# A lower bound on the energy of every unrestricted Hartree–Fock determinant with a given spin projection: one Ge–Cl σ bond and one unpaired electron of GeCl at 3.75 Å

GeCl, with its nuclei 3.75 Å apart along z. We keep 3 electrons in 3 localized ROHF/def2-SVP orbitals of the doublet, and freeze the other 46. Filled in the mean field: 1 = σ(Ge–Cl). Half filled: 2 = p(Ge). Empty: 3 = σ*(Ge–Cl).

H = Σ h_pq E_pq + ½ Σ (pq|rs) (E_pq E_rs − δ_qr E_ps), where E_pq = a†_p↑ a_q↑ + a†_p↓ a_q↓. It is defined by these rounded integrals, in units of 10 millihartree, with h_pq = h_qp and (pq|rs) = (qp|rs) = (rs|pq). Any others are zero.
h11 = −91, h22 = −72, h33 = −75, h13 = 4
(11|11) = 42, (11|22) = 17, (11|33) = 24, (22|22) = 36, (22|33) = 30, (33|33) = 32
(13|13) = 7, (23|23) = 2
(11|13) = −10, (22|13) = 6, (33|13) = 4
(12|23) = 1

Proved bounds are rounded outwards, and the gaps between them come from the printed numbers. Means, estimates and other approximate numbers below are rounded one at a time, so a list of them can miss its exact total in the last digit, and one that shows as zero may just be small.

Let E be the lowest energy of any single determinant with two up and one down electron, whose orbitals are real combinations of these and may differ between the spins. A self-consistent field calculation finds only a stationary point. The aim is to prove how far below it the global minimum can be.

## The energy as a quadratic polynomial

A determinant is described by a density matrix γ for each spin, which is symmetric, has γ² = γ, and has the number of electrons as its trace. The mean-field determinant |2↑0⟩ has the energy −178. If δ↑ and δ↓ are the changes in γ from it, and δ is their sum, the energy changes by exactly
Σ_σ tr F_σ δ_σ + ½ Σ (pq|rs) δ_pq δ_rs − ½ Σ_σ Σ (pr|qs) δ_σpq δ_σrs.
Its Fock matrix F_σpq = h_pq + Σ (pq|rs)(γ↑ + γ↓)_rs − Σ (pr|qs) γ_σrs is
for spin up: F11 = −32, F22 = −38, F33 = −6, F13 = −1
for spin down: F11 = −32, F22 = −2, F33 = −4
The exchange term makes this polynomial non-convex. But we may add Σ_σ tr Λ_σ (γ_σ² − γ_σ) for any symmetric matrices Λ, as that is zero for every determinant. It adds tr Λ δ² to the quadratic part. If that makes it positive definite, completing the square gives a lower bound. We settle for the first such bound that comes within 2 millihartree of our upper bound, if one does.

## The natural multipliers

To cancel the linear terms among the filled orbitals and among the empty ones, take Λ = γ (μ − F) γ + (1 − γ)(F − μ)(1 − γ), where μ is free because the trace of δ_σ is zero. That leaves only the elements of F between filled and empty orbitals, which vanish at a stationary point. Choose μ to make the quadratic part as positive as possible:
for spin up, μ = −12: Λ11 = 20, Λ22 = 26, Λ33 = 6
for spin down, μ = −10: Λ11 = 22, Λ22 = 8, Λ33 = 6

Two kinds of change are most likely to make the quadratic part negative, because they move the two spins oppositely and so cost no Coulomb energy. Let Δ = F_aa − F_ii, averaged over the spins that move. Rotating a filled orbital i towards an empty one a, with δ↑_ia = −δ↓_ia = x, gives 2x² (Δ − (ii|aa) − (ia|ia)). Moving occupation, with δ↑_aa = −δ↑_ii = −δ↓_aa = δ↓_ii = x, gives 2x² (Δ − ½ (ii|ii) − ½ (aa|aa) + (ia|ia)). When only one spin can move, either kind gives x² (Δ − (ii|aa) + (ia|ia)).

| i → a | Δ | bracket for rotating | bracket for moving occupation |
| --- | --- | --- | --- |
| 1 → 2, down only | 30 | 13 | 13 |
| 1 → 3 | 27 | −4 | −3 |
| 2 → 3, up only | 32 | 4 | 4 |

Here the quadratic part isn't positive. Its lowest eigenvalue, for tr δ↑² + tr δ↓² = 1, is about −8.8. For example, with the nonzero elements
δ↑11 = −1, δ↑33 = 1, δ↑13 = 1, δ↓11 = 1, δ↓22 = 1, δ↓33 = −2, δ↓13 = −1
it is −101. Either there is a lower determinant, or these multipliers are too weak to show that there isn't.

## A lower determinant

Going downhill numerically from 40 random starts, and keeping the lowest result, leads to these orbitals, as unnormalized combinations of orbitals 1 to 3:
for spin up: (1, 0, 0.64) and (0, 1, 0)
for spin down: (1, 0, −0.3)
Its occupations are about (1.63, 1.00, 0.37), and its mean of S² is about 1.33. Evaluating its energy exactly gives E ≤ −179.44, which is about 1.44 below the mean field.

Its Fock matrix, which the working uses unrounded, has these elements, apart from any that round to zero:
for spin up: F11 = −23, F22 = −32.5, F33 = −12.5, F13 = −11.4
for spin down: F11 = −44.9, F22 = 5.4, F33 = 0.6, F13 = 15.1

With the same rule for Λ about this determinant, the best choice is μ = −18 for spin up and μ = −8 for spin down.

The quadratic part's lowest eigenvalue is then about −4.2, which isn't enough.

## Using the limits on the occupations

So far nothing says directly that each occupation lies between 0 and 1. The term (pp|pp) δ↑_pp δ↓_pp can then be negative even for a filled or an empty orbital, by taking one spin's occupation outside that range. But γ↑_pp γ↓_pp and (1 − γ↑_pp)(1 − γ↓_pp) are nonnegative, so we may subtract multiples of them, which cancels part of that term. Tuning for the most positive quadratic part, with a penalty on large multiples, and then rounding, subtract
42(1 − γ↑11)(1 − γ↓11) + 6 γ↑33 γ↓33

With the same rule for Λ about this determinant, the best choice is μ = −14 for spin up and μ = −14 for spin down.

The quadratic part's lowest eigenvalue is then about −1.2, which isn't enough.

## Tuning all the multipliers

Large enough multipliers always make the quadratic part positive, but they leave a linear term, and completing the square then costs something. Tuning all the multipliers numerically for the best bound, with a safety margin so that the quadratic part stays positive when they are rounded, gives
for spin up: Λ11 = 23, Λ22 = 16.8, Λ33 = 16.6, Λ13 = −0.7
for spin down: Λ11 = 22.6, Λ22 = 18.9, Λ33 = 22.8, Λ13 = −5.9
and, in place of any earlier ones, the nonnegative products to subtract are 11.6(1 − γ↑11)(1 − γ↓11).

An exact Cholesky factorization shows that the quadratic part is positive definite on traceless δ↑ and δ↓. Its lowest eigenvalue, for tr δ↑² + tr δ↓² = 1, is about 0.14. Completing the square on the linear terms that remain puts the polynomial's minimum at most 2.79 below −179.44, so E ≥ −182.23.

That leaves room for a lower determinant, so we try 260 more random starts, but they do no better than the first 40.

## Result

So −182.23 ≤ E ≤ −179.44 is proved for this Hamiltonian. No such determinant is more than 2.79 below the one that was found.

# The same method for the π electrons of thionyl imide with its N–S–O angle at 100°

Thionyl imide (HNOS, SMILES N=S=O), with its N–S–O angle set to 100°. Bond lengths in Å: N–S 1.52; S–O 1.44. We keep 4 electrons in 3 delocalized RHF/cc-pVDZ orbitals, named by their main parts, and freeze the other 28. Filled in the mean field: 1 = p(N) + p(S) + p(O), 2 = p(N) − p(O). Empty: 3 = p(N) − p(S) + p(O).

H = Σ h_pq E_pq + ½ Σ (pq|rs) (E_pq E_rs − δ_qr E_ps), where E_pq = a†_p↑ a_q↑ + a†_p↓ a_q↓. It is defined by these rounded integrals, in millihartree, with h_pq = h_qp and (pq|rs) = (qp|rs) = (rs|pq). Any others are zero.
h11 = −1704, h22 = −1514, h33 = −1300, h12 = 71, h13 = −29, h23 = 50
(11|11) = 434, (11|22) = 397, (11|33) = 394, (22|22) = 440, (22|33) = 402, (33|33) = 422
(12|12) = 132, (13|13) = 87, (23|23) = 121
(11|12) = −55, (11|13) = 4, (11|23) = −50, (22|12) = −15, (22|13) = 64, (22|23) = 16, (33|12) = 19, (33|13) = 3, (33|23) = 23
(12|13) = −34, (12|23) = 104, (13|23) = 13

Let E be the lowest energy of any single determinant with two up and two down electrons, whose orbitals are real combinations of these and may differ between the spins.

## The energy as a quadratic polynomial

The mean-field determinant |220⟩ has the energy −4238.
Its Fock matrix F_σpq = h_pq + Σ (pq|rs)(γ↑ + γ↓)_rs − Σ (pr|qs) γ_σrs is
for both spins: F11 = −608, F22 = −412, F33 = 84, F12 = 1, F13 = −1

## The natural multipliers

Choose μ to make the quadratic part as positive as possible:
for both spins, μ = 120: Λ11 = 728, Λ22 = 532, Λ33 = −36, Λ12 = −1

| i → a | Δ | bracket for rotating | bracket for moving occupation |
| --- | --- | --- | --- |
| 1 → 3 | 692 | 211 | 351 |
| 2 → 3 | 496 | −27 | 186 |

Here the quadratic part isn't positive. Its lowest eigenvalue, for tr δ↑² + tr δ↓² = 1, is about −41. For example, with the nonzero elements
δ↑23 = 1, δ↓23 = −1
it is −54. Either there is a lower determinant, or these multipliers are too weak to show that there isn't.

## A lower determinant

Going downhill numerically from 40 random starts, and keeping the lowest result, leads to these orbitals, as unnormalized combinations of orbitals 1 to 3:
for spin up: (1, 0, 0.02) and (0, 1, 0.26)
for spin down: (1, 0, −0.05) and (0, 1, −0.26)
Its occupations are about (2.00, 1.87, 0.13), and its mean of S² is about 0.24. Evaluating its energy exactly gives E ≤ −4239.9, which is about 1.9 below the mean field.

Its Fock matrix, which the working uses unrounded, has these elements, apart from any that round to zero:
for spin up: F11 = −588, F22 = −411, F33 = 55, F12 = −36, F13 = −23, F23 = −131
for spin down: F11 = −621, F22 = −383, F33 = 78, F12 = 44, F13 = 23, F23 = 127

With the same rule for Λ about this determinant, the best choice is μ = 123 for spin up and μ = −72 for spin down.

The quadratic part's lowest eigenvalue is then about −29, which isn't enough.

## Using the limits on the occupations

Tuning for the most positive quadratic part, with a penalty on large multiples, finds no product of occupations worth subtracting here.

## Tuning all the multipliers

Tuning all the multipliers numerically for the best bound, with a safety margin so that the quadratic part stays positive when they are rounded, gives
for spin up: Λ11 = 658, Λ22 = 527, Λ33 = 15, Λ12 = −9, Λ13 = 53, Λ23 = 54
for spin down: Λ11 = 549, Λ22 = 393, Λ33 = 150, Λ12 = 1, Λ13 = 103, Λ23 = 51
and, in place of any earlier ones, the nonnegative products to subtract are 15(1 − γ↑11)(1 − γ↓11) + 37 γ↑33 γ↓33.

An exact Cholesky factorization shows that the quadratic part is positive definite on traceless δ↑ and δ↓. Its lowest eigenvalue, for tr δ↑² + tr δ↓² = 1, is about 1.3. Completing the square on the linear terms that remain puts the polynomial's minimum at most 2.9 below −4239.9, so E ≥ −4242.8.

## What correlation adds

Let E′ be the lowest energy of any state of 4 electrons.

H is small enough to diagonalize numerically, so we use the ground state and its energy to choose a short trial state, allowing up to six configurations and 20 determinants in all. For an upper bound, mix these configurations, where |↑2↓⟩ means a†_1↑ a†_2↑ a†_2↓ a†_3↓ acting on the vacuum, and so on:
φ1 = |220⟩
φ2 = |202⟩
φ3 = |022⟩
φ4 = |↑2↓⟩ − |↓2↑⟩
The determinant |220⟩ has the energy −2·1704 − 2·1514 + 434 + 440 + 4·397 − 2·132 = −4238. By the Slater–Condon rules, the lower triangle of ⟨φi|H + 4238|φj⟩ is
φ1: 0
φ2: 121, 488
φ3: 87, 132, 838
φ4: −2, −208, −4, 944
Take ψ′ = 20 φ1 − 5 φ2 − φ3 − φ4. Then ⟨ψ′|H + 4238|ψ′⟩ = −14386 and ⟨ψ′|ψ′⟩ = 428, so E′ ≤ −4238 − 14386/428 ≤ −4271.6.

So no such determinant comes within 28.8 of the true energy.

## Result

So −4242.8 ≤ E ≤ −4239.9 is proved for this Hamiltonian. No such determinant is more than 2.9 below the one that was found.

# The same method for the π electrons of thionyl imide with its N–S–O angle at 180°

Thionyl imide (HNOS, SMILES N=S=O), with its N–S–O angle set to 180°. Bond lengths in Å: N–S 1.52; S–O 1.44. We keep 4 electrons in 3 delocalized RHF/cc-pVDZ orbitals, named by their main parts, and freeze the other 28. Filled in the mean field: 1 = p(S) + p(O), 2 = p(N) + p(S) − p(O). Empty: 3 = p(N) − p(S) + p(O).

H = Σ h_pq E_pq + ½ Σ (pq|rs) (E_pq E_rs − δ_qr E_ps), where E_pq = a†_p↑ a_q↑ + a†_p↓ a_q↓. It is defined by these rounded integrals, in millihartree, with h_pq = h_qp and (pq|rs) = (qp|rs) = (rs|pq). Any others are zero.
h11 = −1699, h22 = −1465, h33 = −1254, h12 = 82, h13 = −9, h23 = 75
(11|11) = 488, (11|22) = 355, (11|33) = 368, (22|22) = 421, (22|33) = 407, (33|33) = 430
(12|12) = 123, (13|13) = 77, (23|23) = 125
(11|12) = −107, (11|13) = 32, (11|23) = −89, (22|12) = 25, (22|13) = 30, (22|23) = 50, (33|12) = 32, (33|13) = −5, (33|23) = 34
(12|13) = −53, (12|23) = 83, (13|23) = 14

Let E be the lowest energy of any single determinant with two up and two down electrons, whose orbitals are real combinations of these and may differ between the spins.

## The energy as a quadratic polynomial

The mean-field determinant |220⟩ has the energy −4245.
Its Fock matrix F_σpq = h_pq + Σ (pq|rs)(γ↑ + γ↓)_rs − Σ (pr|qs) γ_σrs is
for both spins: F11 = −624, F22 = −457, F33 = 94

## The natural multipliers

Choose μ to make the quadratic part as positive as possible:
for both spins, μ = 75: Λ11 = 699, Λ22 = 532, Λ33 = 19

| i → a | Δ | bracket for rotating | bracket for moving occupation |
| --- | --- | --- | --- |
| 1 → 3 | 718 | 273 | 336 |
| 2 → 3 | 551 | 19 | 250.5 |

Here the quadratic part isn't positive. Its lowest eigenvalue, for tr δ↑² + tr δ↓² = 1, is about −16. For example, with the nonzero elements
δ↑11 = −1, δ↑33 = 1, δ↑12 = 1, δ↑23 = 3, δ↓11 = 1, δ↓33 = −1, δ↓12 = −1, δ↓23 = −3
it is −364. Either there is a lower determinant, or these multipliers are too weak to show that there isn't.

Going downhill numerically from 40 random starts finds nothing that is even a millihartree lower.

## Using the limits on the occupations

Tuning for the most positive quadratic part, with a penalty on large multiples, and then rounding, subtract
145(1 − γ↑11)(1 − γ↓11) + 129 γ↑33 γ↓33

With the same rule for Λ about this determinant, the best choice is μ = 163 for both spins.

The quadratic part's lowest eigenvalue is then about −8.9, which isn't enough.

## Tuning all the multipliers

Tuning all the multipliers numerically for the best bound, with a safety margin so that the quadratic part stays positive when they are rounded, gives
for both spins: Λ11 = 786, Λ22 = 623, Λ33 = −69, Λ13 = 4, Λ23 = 57
and, in place of any earlier ones, the nonnegative products to subtract are 155(1 − γ↑11)(1 − γ↓11).

An exact Cholesky factorization shows that the quadratic part is positive definite on traceless δ↑ and δ↓. Its lowest eigenvalue, for tr δ↑² + tr δ↓² = 1, is about 1.5. Completing the square on the linear terms that remain puts the polynomial's minimum at most 0.1 below −4245, so E ≥ −4245.1.

## What correlation adds

Let E′ be the lowest energy of any state of 4 electrons.

H is small enough to diagonalize numerically, so we use the ground state and its energy to choose a short trial state, allowing up to six configurations and 20 determinants in all. For an upper bound, mix these configurations, where |220⟩ means a†_1↑ a†_1↓ a†_2↑ a†_2↓ acting on the vacuum, and so on:
φ1 = |220⟩
φ2 = |202⟩
φ3 = |022⟩
The determinant |220⟩ has the energy −2·1699 − 2·1465 + 488 + 421 + 4·355 − 2·123 = −4245. By the Slater–Condon rules, the lower triangle of ⟨φi|H + 4245|φj⟩ is
φ1: 0
φ2: 125, 575
φ3: 77, 123, 1036
Take ψ′ = 20 φ1 − 4 φ2 − φ3. Then ⟨ψ′|H + 4245|ψ′⟩ = −11860 and ⟨ψ′|ψ′⟩ = 417, so E′ ≤ −4245 − 11860/417 ≤ −4273.4.

So no such determinant comes within 28.3 of the true energy.

## Result

So −4245.1 ≤ E ≤ −4245.0 is proved for this Hamiltonian. No such determinant is more than 0.1 below the mean-field one.

# The same method for the π electrons of the radical ClC1=N[CH]1

The radical C₂HClN (SMILES ClC1=N[CH]1, with its heavy atoms numbered from the left). Bond lengths in Å: C2–N 1.36; N–C4 1.49; C2–C4 1.32. We keep 5 electrons in 4 localized ROHF/cc-pVDZ orbitals of the doublet, and freeze the other 32. Filled in the mean field: 1 = π(C2–N–C4), 2 = p(Cl). Half filled: 3 = π*(N–C4). Empty: 4 = π*(C2–C4).

H = Σ h_pq E_pq + ½ Σ (pq|rs) (E_pq E_rs − δ_qr E_ps), where E_pq = a†_p↑ a_q↑ + a†_p↓ a_q↓. It is defined by these rounded integrals, in units of 10 millihartree, with h_pq = h_qp and (pq|rs) = (qp|rs) = (rs|pq). Any others are zero.
h11 = −179, h22 = −167, h33 = −145, h44 = −140, h12 = −6, h13 = −7, h14 = −11, h23 = 3, h24 = −3, h34 = 4
(11|11) = 45, (11|22) = 23, (11|33) = 41, (11|44) = 44, (22|22) = 52, (22|33) = 19, (22|44) = 26, (33|33) = 54, (33|44) = 35, (44|44) = 49
(12|12) = 1, (13|13) = 9, (14|14) = 11, (24|24) = 2, (34|34) = 4
(11|13) = −1, (11|14) = 1, (11|23) = −1, (11|24) = 4, (22|12) = 2, (22|13) = −1, (22|14) = 5, (22|23) = 1, (22|24) = −5, (22|34) = −2, (33|12) = −1, (33|13) = 10, (33|14) = −2, (33|23) = −2, (33|24) = 3, (33|34) = −3, (44|12) = 1, (44|13) = −5, (44|14) = 3, (44|23) = −1, (44|24) = 4, (44|34) = 1
(12|14) = 2, (12|34) = −1, (13|14) = 1, (13|23) = −1, (13|34) = −4, (14|23) = −1, (14|34) = −5, (23|34) = 1

Let E be the lowest energy of any single determinant with three up and two down electrons, whose orbitals are real combinations of these and may differ between the spins.

## The energy as a quadratic polynomial

The mean-field determinant |22↑0⟩ has the energy −539.
Its Fock matrix F_σpq = h_pq + Σ (pq|rs)(γ↑ + γ↓)_rs − Σ (pr|qs) γ_σrs is
for spin up: F11 = −57, F22 = −51, F33 = −34, F44 = 18, F12 = −4, F13 = −10, F14 = 2, F23 = 2, F34 = −1
for spin down: F11 = −48, F22 = −51, F33 = 20, F44 = 22, F12 = −5, F14 = −2, F24 = 1, F34 = −4

## The natural multipliers

Choose μ to make the quadratic part as positive as possible:
for spin up, μ = 6: Λ11 = 63, Λ22 = 57, Λ33 = 40, Λ44 = 12, Λ12 = 4, Λ13 = 10, Λ23 = −2
for spin down, μ = −25: Λ11 = 23, Λ22 = 26, Λ33 = 45, Λ44 = 47, Λ12 = 5, Λ34 = −4

| i → a | Δ | bracket for rotating | bracket for moving occupation |
| --- | --- | --- | --- |
| 1 → 3, down only | 68 | 36 | 36 |
| 1 → 4 | 72.5 | 17.5 | 36.5 |
| 2 → 3, down only | 71 | 52 | 52 |
| 2 → 4 | 71 | 43 | 22.5 |
| 3 → 4, up only | 52 | 21 | 21 |

Here the quadratic part isn't positive. Its lowest eigenvalue, for tr δ↑² + tr δ↓² = 1, is about −0.11. For example, with the nonzero elements
δ↑11 = 1, δ↑22 = −1, δ↑33 = −2, δ↑44 = 2, δ↑12 = −1, δ↑13 = −3, δ↑14 = −15, δ↑23 = 1, δ↑24 = 2, δ↑34 = 20, δ↓11 = −3, δ↓22 = 3, δ↓33 = 1, δ↓44 = −1, δ↓12 = 4, δ↓13 = 9, δ↓14 = 15, δ↓23 = −2, δ↓24 = −2, δ↓34 = −5
it is −170. Either there is a lower determinant, or these multipliers are too weak to show that there isn't.

## A lower determinant

Going downhill numerically from 40 random starts, and keeping the lowest result, leads to these orbitals, as unnormalized combinations of orbitals 1 to 4:
for spin up: (1, 0, 0, −0.18), (0, 1, 0, 0.01) and (0, 0, 1, 0.21)
for spin down: (1, 0, 0.06, 0.19) and (0, 1, −0.01, −0.04)
Its occupations are about (1.93, 2.00, 0.96, 0.11), and its mean of S² is about 0.87. Evaluating its energy exactly gives E ≤ −540.21, which is about 1.21 below the mean field.

Its Fock matrix, which the working uses unrounded, has these elements, apart from any that round to zero:
for spin up: F11 = −56.4, F22 = −51.1, F33 = −33.4, F44 = 16.2, F12 = −3.1, F13 = −10.4, F14 = 11.6, F23 = 1.3, F24 = −0.1, F34 = −9.3
for spin down: F11 = −47.1, F22 = −51.5, F33 = 19.8, F44 = 20.7, F12 = −6.2, F13 = −3.7, F14 = −13.2, F23 = 0.6, F24 = 1.8, F34 = −1.3

Use the same rule for Λ, about this determinant. Choose μ to make the quadratic part as positive as possible, and round:
for spin up, μ = −9: Λ11 = 49.1, Λ22 = 42.2, Λ33 = 26.7, Λ44 = 29.1, Λ12 = 3, Λ13 = 8.4, Λ14 = −1.8, Λ23 = −1.2, Λ24 = −0.6, Λ34 = −2
for spin down, μ = −24: Λ11 = 26.7, Λ22 = 27.6, Λ33 = 43.9, Λ44 = 46.4, Λ12 = 5.5, Λ13 = −1, Λ14 = −4.1, Λ23 = 0.5, Λ24 = 1.8, Λ34 = −0.8

An exact Cholesky factorization shows that the quadratic part is positive definite on traceless δ↑ and δ↓. Its lowest eigenvalue, for tr δ↑² + tr δ↓² = 1, is about 1.9. Completing the square on the linear terms that remain puts the polynomial's minimum at most 0.02 below −540.21, so E ≥ −540.23.

## What correlation adds

Let E′ be the lowest energy of any state of 5 electrons.

H is small enough to diagonalize numerically, so we use the ground state and its energy to choose a short trial state, allowing up to six configurations and 20 determinants in all. For an upper bound, mix these configurations, where |22↑0⟩ means a†_1↑ a†_1↓ a†_2↑ a†_2↓ a†_3↑ acting on the vacuum, and so on:
φ1 = |22↑0⟩
φ2 = |02↑2⟩
φ3 = |↑2↑↓⟩ − 2|↑2↓↑⟩ + |↓2↑↑⟩
φ4 = |↑202⟩
φ5 = |220↑⟩
The determinant |22↑0⟩ has the energy −2·179 − 2·167 − 145 + 45 + 52 + 4·23 + 2·41 + 2·19 − 2·1 − 9 = −539. By the Slater–Condon rules, the lower triangle of ⟨φi|H + 539|φj⟩ is
φ1: 0
φ2: 11, 85
φ3: 12, −12, 249
φ4: 5, −14, 3, 69
φ5: −1, −1, 45, −3, 21
Take ψ′ = 50 φ1 − 7 φ2 − 4 φ3 − 4 φ4 + 9 φ5. Then ⟨ψ′|H + 539|ψ′⟩ = −8704 and ⟨ψ′|ψ′⟩ = 2742, so E′ ≤ −539 − 8704/2742 ≤ −542.17.

So no such determinant comes within 1.94 of the true energy.

## Result

So −540.23 ≤ E ≤ −540.21 is proved for this Hamiltonian. No such determinant is more than 0.02 below the one that was found.